A hexagon in the magnetic field B = 0.8

The vertices are (0, 0), (3, 0), (6, 2), (6, 5), (1, 5) and (0, 3). Bound the lowest eigenvalue λ₁ of the continuum (−i∇ − A)², with curl A = B and hard walls.

Bounds, including that on |A|, are rounded outwards (lower ones down, upper ones up). Percentages come from the printed bounds.

The flux is 0.8×26/2π = 3.31 quanta. Take A = B(0.1x − 0.6y + 1.3, 0.4x − 0.1y − 0.6).

corner | A/B | squared
(0, 0) | (1.3, −0.6) | 2.05
(3, 0) | (1.6, 0.6) | 2.92
(6, 2) | (0.7, 1.6) | 3.05
(6, 5) | (−1.1, 1.3) | 2.9
(1, 5) | (−1.6, −0.7) | 3.05
(0, 3) | (−0.5, −0.9) | 1.06

So |A| ≤ 1.75B, and by the triangle inequality no √λₙ moves faster than 1.75 per unit of B. If the bound so carried for level n exceeds Ritz value n − 1, Lehmann–Goerisch restores tight lower bounds below n. Each step thus spends at least one level. At B = 0, where Lehmann–Goerisch starts the chain from Liu's bound on a higher level, 0.76701 ≤ λ₁ ≤ 0.76703. Each row carries one bound to the next field, checks it against the Ritz value below it, and encloses λ₁ there.

at the old B | new B | carried bound | Ritz | λ₁
λ₂₁ ≥ 12.42 | 0.025 | (√12.42 − 0.04375)² ≥ 12.11 | λ₂₀ ≤ 11.79 | 0.7672 to 0.7673
λ₂₀ ≥ 11.67 | 0.055 | (√11.67 − 0.0525)² ≥ 11.31 | λ₁₉ ≤ 11.13 | 0.7682 to 0.7683
λ₁₉ ≥ 11.03 | 0.06 | (√11.03 − 0.00875)² ≥ 10.97 | λ₁₈ ≤ 10.81 | 0.7684 to 0.7686
λ₁₇ ≥ 10.56 | 0.12 | (√10.56 − 0.105)² ≥ 9.888 | λ₁₆ ≤ 9.786 | 0.7729 to 0.7730
λ₁₆ ≥ 9.715 | 0.14 | (√9.715 − 0.035)² ≥ 9.498 | λ₁₅ ≤ 9.409 | 0.7750 to 0.7751
λ₁₅ ≥ 9.320 | 0.21 | (√9.320 − 0.1225)² ≥ 8.587 | λ₁₄ ≤ 8.516 | 0.7850 to 0.7851
λ₁₄ ≥ 8.456 | 0.265 | (√8.456 − 0.09625)² ≥ 7.905 | λ₁₃ ≤ 7.841 | 0.7957 to 0.7958
λ₁₃ ≥ 7.780 | 0.285 | (√7.780 − 0.035)² ≥ 7.585 | λ₁₂ ≤ 7.544 | 0.8001 to 0.8002
λ₁₂ ≥ 7.488 | 0.305 | (√7.488 − 0.035)² ≥ 7.297 | λ₁₁ ≤ 7.220 | 0.8049 to 0.8050
λ₁₁ ≥ 7.181 | 0.37 | (√7.181 − 0.11375)² ≥ 6.584 | λ₁₀ ≤ 6.515 | 0.8226 to 0.8227
λ₁₀ ≥ 6.496 | 0.46 | (√6.496 − 0.1575)² ≥ 5.717 | λ₉ ≤ 5.690 | 0.8525 to 0.8526
λ₉ ≥ 5.652 | 0.515 | (√5.652 − 0.09625)² ≥ 5.203 | λ₈ ≤ 5.150 | 0.8737 to 0.8738
λ₈ ≥ 5.125 | 0.545 | (√5.125 − 0.0525)² ≥ 4.890 | λ₇ ≤ 4.857 | 0.8862 to 0.8863
λ₇ ≥ 4.837 | 0.64 | (√4.837 − 0.16625)² ≥ 4.133 | λ₆ ≤ 4.114 | 0.9299 to 0.9300
λ₆ ≥ 4.095 | 0.755 | (√4.095 − 0.20125)² ≥ 3.320 | λ₅ ≤ 3.306 | 0.9908 to 0.9909
λ₅ ≥ 3.277 | 0.78 | (√3.277 − 0.04375)² ≥ 3.120 | λ₄ ≤ 3.087 | 1.005 to 1.006
λ₄ ≥ 3.083 | 0.8 | (√3.083 − 0.035)² ≥ 2.961 | λ₃ ≤ 2.208 | 1.01696 to 1.01699

After 17 steps with 516 quintic functions (3.5 s), 1.01696 ≤ λ₁ ≤ 1.01699, a width of 0.012% of the magnetic shift, which is about 1.01699 − 0.76701 = 0.24998. Also 1.487 ≤ λ₂ ≤ 1.488 and 2.207 ≤ λ₃ ≤ 2.208. The Landau bound λ₁ ≥ B reaches 79% of λ₁, and the diamagnetic bound, which is the field-free 0.76701, reaches 75%. Uncertified, the field-free state has the position covariance C ≈ [1.04, 0.168; 0.168, 0.745], so its shift B² det C/tr C ≈ 0.268 in the best linear gauge is 1.07 times the true one.